Certifying the spin gap of a C₁₀H₁₀ non-Kekulé diradical with one square in the Pariser–Parr–Pople model

The molecule is C₁₀H₁₀, with the SMILES [CH2]C([CH2])=C1C(=C)C=C1C=C. Its 10 carbons, numbered in that order, have one π orbital each, and the 10 bonds are 1–2–3, 4–5–6, 7–8–9–10, 2–4, 4–8 and 5–7. The Hamiltonian is H = −t Σ hᵢⱼ + U Σ nᵢ↑nᵢ↓ + Σ Vᵢⱼ(nᵢ − 1)(nⱼ − 1), where hᵢⱼ = Σσ (c†ᵢσ cⱼσ + h.c.) hops along a bond. Here t = 2.4 eV and U = 11.26 eV. The geometry is idealized as flat, with bonds of 1.4 Å, regular rings, radial bonds from the rings and 120° angles in the chains; 1–2–4–5 and 4–8–9–10 are trans. The last sum has each pair of atoms once. At r Å apart, Vᵢⱼ is Ohno's form U/√(1 + (Ur/14.4)²) rounded to 0.01 eV, which at the shortest distances gives 7.59 eV at 1.40 Å, 6.11 eV at 1.98 Å and 5.25 eV at 2.425 Å.

For 10 π electrons in this finite lattice model, E(S) is the lowest energy with total spin S. Which spin lies lowest, and by how much?

Bounds are rounded outwards (lower ones down, upper ones up). Gaps and ratios come from the rounded numbers.

The Hückel levels are ±5.788, ±3.689, ±3.029, ±1.147 and 0 (twice) eV, so 10 free electrons leave an open shell, with two in the two orbitals at 0 eV. That level is spanned by |1⟩ − |3⟩ and |1⟩ − |4⟩ + |7⟩. Atoms 1, 3, 4, 6, 7 and 9 form one sublattice, against four in the other, so Ovchinnikov's rule suggests S = 1. The table has the first four of the six possible spins.

S | multiplets | free electrons | E(S) ≤ (Lanczos vector)
0 | 19,404 | −27.31 | −18.997
1 | 29,700 | −27.31 | −19.473
2 | 12,375 | −25.01 | −17.829
3 | 1,925 | −18.95 | −13.490

The trial states suggest Δ = E(0) − E(1) ≈ 0.476 eV, but a positive lower bound on Δ needs a lower bound on E(0) above −19.473 eV. We minimize ⟨H⟩ over moments for which ⟨A†B⟩ is a positive semidefinite matrix, and verify the dual solution in interval arithmetic. The sector enters as ⟨A†Z⟩ = 0 for Z = Σnᵢ − 10 and the total Sᶻ − S and S⁺, which annihilate a multiplet's top state. Moments are averaged over particle–hole conjugation. Rung 0 draws A and B from 1, cᵢσ, nᵢ, nᵢ↑nᵢ↓, cᵢ↑cᵢ↓ and the spins Sᵢ, and each later rung adds a family, all together with adjoints, spin-rotated images and i ↔ j.

rung | added | moments | seconds | E(0) ≥ | E(1) ≥ | Δ ≥ | Δ ≤
0 | – | 214 and 380 | 0.2 | −27.306 | −27.306 | −7.833 | 8.309
1 | nᵢ↓cᵢ↑ on the 10 atoms | 280 and 515 | 0.3 | −23.184 | −22.832 | −3.711 | 3.835
2 | c†ᵢσ cⱼσ′ and cᵢσ cⱼσ′ on the 10 bonds | 582 and 1241 | 2.5 | −21.101 | −20.723 | −1.628 | 1.726
3 | Sᶻᵢcⱼ↑ + S⁻ᵢcⱼ↓ on the 10 bonds | 804 and 1685 | 4.2 | −20.339 | −20.236 | −0.866 | 1.239
4 | nᵢcⱼ↑ on the 10 bonds | 1150 and 2389 | 11 | −20.032 | −19.986 | −0.559 | 0.989
5 | c†ⱼ↓cᵢ↑cᵢ↓ on the 10 bonds | 1620 and 3339 | 26 | −19.894 | −19.883 | −0.421 | 0.886

No rung proves Δ > 0: the last leaves 0.897 eV between the bounds on E(0), which is 1.9 times the expected gap. The differences of each rung's two lower bounds, −0.352, −0.378, −0.103, −0.046 and −0.011 eV from rung 1 on, are only estimates, and rungs 1, 2, 3, 4 and 5 have the sign opposite to the trial states'.

Fixing Sᶻ = 0 alone could never prove this order, since the triplet has such a component too. At rung 3 the bound with no condition on the spin is −20.454 eV, against −20.339 eV for S = 0.

Some uncertified moments at rung 5, beside the trial states', are:

moment | S = 0, optimum | S = 0, trial | S = 1, optimum | S = 1, trial
⟨Sᶻ₁⟩ | 0.000 | 0.000 | 0.331 | 0.339
⟨Sᶻ₂⟩ | 0.000 | 0.000 | −0.079 | −0.093
⟨Sᶻ₃⟩ | 0.000 | 0.000 | 0.330 | 0.339
⟨Sᶻ₄⟩ | 0.000 | 0.000 | 0.212 | 0.250
⟨Sᶻ₅⟩ | 0.000 | 0.000 | −0.019 | −0.031
⟨Sᶻ₆⟩ | 0.000 | 0.000 | 0.050 | 0.052
⟨Sᶻ₇⟩ | 0.000 | 0.000 | 0.203 | 0.226
⟨Sᶻ₈⟩ | 0.000 | 0.000 | −0.032 | −0.065
⟨h₁₂⟩ | 1.166 | 1.289 | 1.145 | 1.167
⟨h₂₃⟩ | 1.167 | 1.292 | 1.148 | 1.167
⟨h₂₄⟩ | 0.872 | 0.460 | 0.914 | 0.865
⟨h₄₅⟩ | 0.711 | 0.647 | 0.686 | 0.630
⟨h₄₈⟩ | 0.987 | 1.158 | 0.916 | 0.904
⟨h₅₆⟩ | 1.518 | 1.596 | 1.532 | 1.607
⟨h₅₇⟩ | 0.769 | 0.696 | 0.769 | 0.696
⟨h₇₈⟩ | 1.050 | 0.938 | 1.137 | 1.204
electrons per orbital at −3.029 | 1.939 | 1.928 | 1.939 | 1.930
electrons per orbital at −1.147 | 1.791 | 1.803 | 1.790 | 1.823
electrons per orbital at 0.000 | 1.000 | 1.000 | 1.000 | 1.000
electrons per orbital at 1.147 | 0.209 | 0.197 | 0.210 | 0.177

For the plain Hubbard model on the same graph, in units of t, the first rungs give these lower bounds on Δ.

model | E(1) ≤ | E(0) ≤ | difference | rung 1 | rung 2 | rung 3 | rung 4
Hubbard, U = 1t | −9.328 | −9.188 | 0.140 | −0.288 | −0.266 | −0.074 | −0.061
Hubbard, U = 2t | −7.659 | −7.466 | 0.193 | −0.598 | −0.535 | −0.155 | −0.131
Hubbard, U = 4t | −5.331 | −5.158 | 0.173 | −0.996 | −0.860 | −0.255 | −0.220